The saturation field of the spin-½ Heisenberg J₁–J₂ chain with four-spin exchange

Each site n ∈ ℤ has a spin Sₙ of length ½ (ħ = 1), and

H = H₀ − h Sᶻ_total, with H₀ = Σₙ [Sₙ·Sₙ₊₁ + 2 Sₙ·Sₙ₊₂ − 4 (Sₙ·Sₙ₊₁)(Sₙ₊₂·Sₙ₊₃)].

Bracket h_sat, the least h at which the polarized state is a ground state.

Bounds and percentage ranges are rounded outwards (lower ends down, upper ends up). Excesses come from the printed numbers.

The polarized state has ⟨H₀⟩ = 1/4 + 2 × 1/4 − 4 × 1/16 = 0.5 per site. A magnon (one spin lowered by a step) of momentum k costs h + T(k), with T(k) = −1 − cos k + 2 cos 2k.

With u = cos k, h + T = h + 4u² − u − 3. This is h at k = 0 and h + 2 at k = π. Over all k, the largest root in h occurs at cos k = 1/8. Below it a magnon lowers the energy, so h_sat ≥ h₁ = 3.0625, where h + T = 4(u − 0.125)².

N magnons that change H₀ by E prove h_sat ≥ −E/N. On Bloch sums of the magnon pairs S₁S₂, S₁S₄, S₁S₆ and S₁S₈ with momentum π, H₀ changes by [[−6, 3, 0, 0], [3, −3, 2, 0], [0, 2, −2, 2], [0, 0, 2, −2]], with lowest level at most −8.0752, so h_sat ≥ 4.0376, above h₁. Each row below limits the span from the first magnon to the last, in sites, which cramps the larger N.

N | greatest span | states | momentum | mean span | h_sat ≥ | above h₁?
2 | 48 | 48 | π | 1.8 | 4.0396 | yes
3 | 24 | 276 | 0.52π | 5.8 | 3.8373 | yes
4 | 16 | 560 | 0 | 8.3 | 4.0462 | yes
5 | 12 | 495 | 0.5π | 8.9 | 3.9339 | yes
6 | 12 | 792 | π | 10.2 | 3.9200 | yes

The four magnons favour S₁S₂S₅S₆ (6.7%), S₁S₂S₇S₈ (6.5%) and S₁S₂S₆S₇ (6.4%), with the rest spread over other configurations. A matrix-product state of bond dimension 16 has ⟨H₀⟩ ≤ −1.64149 and ⟨Sᶻ⟩ ≥ 0.00000 per site, which gives h_sat ≥ (0.5 + 1.64149)/(0.5 − 0.00000) ≥ 4.2829.

From above, H is the sum of the translates of

K = (1/3) (S₁·S₂ + S₂·S₃ + S₃·S₄) + S₁·S₃ + S₂·S₄ − 4 (S₁·S₂)(S₃·S₄) − h[(1/4) (Sᶻ₁ + Sᶻ₂ + Sᶻ₃ + Sᶻ₄)],

whose polarized state lies below all its states with 1, 2, 3 and 4 magnons beyond h ≈ 4.733, 7.082, 1.578 and 0.000, so h_sat ≤ 7.082. Longer runs of sites, and added terms that cancel between translates, give these upper bounds:

cluster | equal shares | best terms added | excess over 4.2829 | time
S₁…S₄ | 7.082 | 5.50001 | 28% | 0.04 s
S₁…S₅ | 5.960 | 4.697 | 9.7% | 0.06 s
S₁…S₆ | 5.713 | 4.680 | 9.3% | 0.08 s
S₁…S₇ | 5.317 | 4.377 | 2.2% | 0.2 s
S₁…S₈ | 5.150 | 4.377 | 2.2% | 2 s

So 4.2829 ≤ h_sat ≤ 4.377, which exceeds h₁ by 39.8 to 43.0%. The lower bound comes from the matrix-product state, and the upper from the row S₁…S₇, by separate certificates that are not printed.

With coupling g on (Sₙ·Sₙ₊₁)(Sₙ₊₂·Sₙ₊₃), and 2, 3 and 4 magnons kept within spans of only 32, 16 and 10 sites, which can understate or hide their binding:

g | h₁ | reached at | from 2 to 4 magnons | best upper bound on S₁…S₇
−1 | 289/64 ≈ 4.5156 | cos k = −1/16 | 4.5373 (N = 2) | 4.6320
−2 | 4 | cos k = 0 | 4.3069 (N = 2) | 4.5001
−6 | 2.25 | cos k = 1/4 | 4.0709 (N = 4) | 5.2235
−8 | 1.5625 | cos k = 3/8 | 4.3331 (N = 4) | 6.1554
−12 | 0.5625 | cos k = 5/8 | 5.0537 (N = 4) | 8.0956